Is there a gap in a qubit chain with the move 0111 ↔ 1101?

Each site of an infinite chain has the states |0⟩, |1⟩, and H = Σhᵢ, where hᵢ acts on 4 consecutive sites as P₁ + P₂, with orthogonal projectors on
P₁: 2|0111⟩ − |1101⟩
P₂: the span of |0100⟩, |1110⟩
Bound Δ, the infimum of the positive spectrum over all finite defects and domain walls between zero-energy states.

All bounds are rounded outwards (lower ones down, upper ones up). The percentage width comes from the printed bounds, as does the percentage after “at least”, which is rounded down.

The moves conserve the count N(1). Up to period 3, the repeating patterns on which no term acts are 0, 1 and 01.

Upper bounds. H maps a finite defect in such patterns only to other shapes and positions of it, and any positive level among these is at least Δ (z is the Bloch phase per step, tried at ±1). A search of hundreds of defects for low levels gave these examples:
- …111 0 111… only hops, in steps of 2. On it 5H = 10 − 2z − 2z⁻¹. At z = 1 this is 6/5.
- …111 000… cannot move. On it H = 1.
- …000 1111 000… and …000 11011 000… form a closed class, which stays in place. On it 5H = [[9,−2], [−2,1]]. Here the lowest level is (5 − 2√5)/5 ≤ 0.105573.

On 5 sites, h₁+h₂ splits the strings on which it acts into connected classes:
00100 (and 5 more with this spectrum): 1
00111 01101 (and 1 more with this spectrum): [[4,−2], [−2,1]]/5, eigenvalues 0, 1
01110 11010: [[9,−2], [−2,1]]/5, characteristic polynomial 5x² − 10x + 1, eigenvalues (5 − 2√5)/5, (5 + 2√5)/5
10111 11101: [[4,−2], [−2,6]]/5, characteristic polynomial 5x² − 10x + 4, eigenvalues (5 − √5)/5, (5 + √5)/5

On 7 sites, h₁+h₂+h₃+h₄ has these lowest classes:
0000100 (and 32 more with this spectrum): 1
0000111 0001101 (and 3 more with this spectrum): [[4,−2], [−2,1]]/5, eigenvalues 0, 1
0001110 0011010 (and 4 more with this spectrum): [[9,−2], [−2,1]]/5, characteristic polynomial 5x² − 10x + 1, eigenvalues (5 − 2√5)/5, (5 + 2√5)/5
0010111 0011101 0110101 (and 1 more with this spectrum): [[4,−2,0], [−2,10,−2], [0,−2,1]]/5, characteristic polynomial 25x³ − 75x² + 46x − 4, eigenvalues 0.104, 0.701, 2.19
0011111 0110111 0111101 1100111 1101101: [[4,−2,0,0,0], [−2,5,−2,0,0], [0,−2,10,0,−2], [0,0,0,4,−2], [0,0,−2,−2,2]]/5, characteristic polynomial (x − 1)(625x⁴ − 2500x³ + 2900x² − 1000x + 64), eigenvalues 0.0823, 0.453, 1, 1.23, …
0101110 0111010 1101010: [[9,−2,0], [−2,10,−2], [0,−2,1]]/5, characteristic polynomial 25x³ − 100x² + 101x − 10, eigenvalues 0.111, 1.53, 2.36
0111111 1101111 1111011: [[4,−2,0], [−2,5,−2], [0,−2,6]]/5, eigenvalues 2/5, 1, 8/5
1010111 1011101 1110101 (and 1 more with this spectrum): [[4,−2,0], [−2,10,−2], [0,−2,6]]/5, characteristic polynomial 25x³ − 100x² + 116x − 40, eigenvalues 0.649, 1.09, 2.26

Lower bounds. Let εₘ be the least nonzero level of m consecutive terms with open ends. Terms more than 3 apart commute, so their products are ≥ 0, and ‖h‖ ≤ 1. Squaring the block and adding its translates, as Knabe did, then gives Δ ≥ (mεₘ − 3²)/(m − 3), which no length below makes positive. More flexibly, a semidefinite program makes Σᵢⱼhᵢhⱼ/(m − |i − j|) − γΣhᵢ/m + Y⊗1 − 1⊗Y ≥ 0 on the block, where Y acts on the excited states of m − 1 terms, within each class of strings that they connect. Over all translates Y cancels and only distant products are missing, so H² ≥ γH and Δ ≥ γ.
m | largest matrix | εₘ ≥ | in the class of | unknowns in Y | γ | seconds
4 | 5 | 0.0822 | 0011111 | 45 | fails (≈ −0.31) | 0.07
5 | 6 | 0.0822 | 00011111 | 125 | fails (≈ −0.31) | 0.1
6 | 9 | 0.0822 | 000011111 | 317 | 0.105572 | 1
7 | 14 | 0.0822 | 0000011111 | – | not run | 0.2
8 | 19 | 0.0822 | 00000011111 | – | not run | 0.2
9 | 28 | 0.0822 | 000000011111 | – | not run | 0.4

What mattered at m = 6. Each version of that inequality is limited by a worst block state (uncertified), whose products at distance 0, 1, … add up to about the best γ, in units of its energy. With Y = 0 it has ≈0, 20, 30, ≈0, 20, 30% of its energy on successive terms (averaged over degenerate states), whereas Y forces equal shares.
version | % of its energy in the leading parts of h | products by distance | γ
Y = 0 | P₁: 50, P₂: 50 | 1.000, ≈0, ≈0, −1.789, ≈0, ≈0 | none
no products beyond distance 3 | P₁: 50, P₂: 50 | 1.000, ≈0, −0.633, −0.633 | none
full | P₁: 50, P₂: 50 | 1.000, ≈0, −0.894, ≈0, ≈0, ≈0 | 0.105572

So 0.105572 ≤ Δ ≤ 0.105573, a width of under 0.001% of the upper bound. The level ε₉ ≤ 0.0823, with ≈0, ≈0, ≈0, ≈0, 21, 28, 21, 29, 1% of its energy on successive terms (averaged over its degenerate states), lies at least 22% below Δ: the ends put it inside the bulk gap.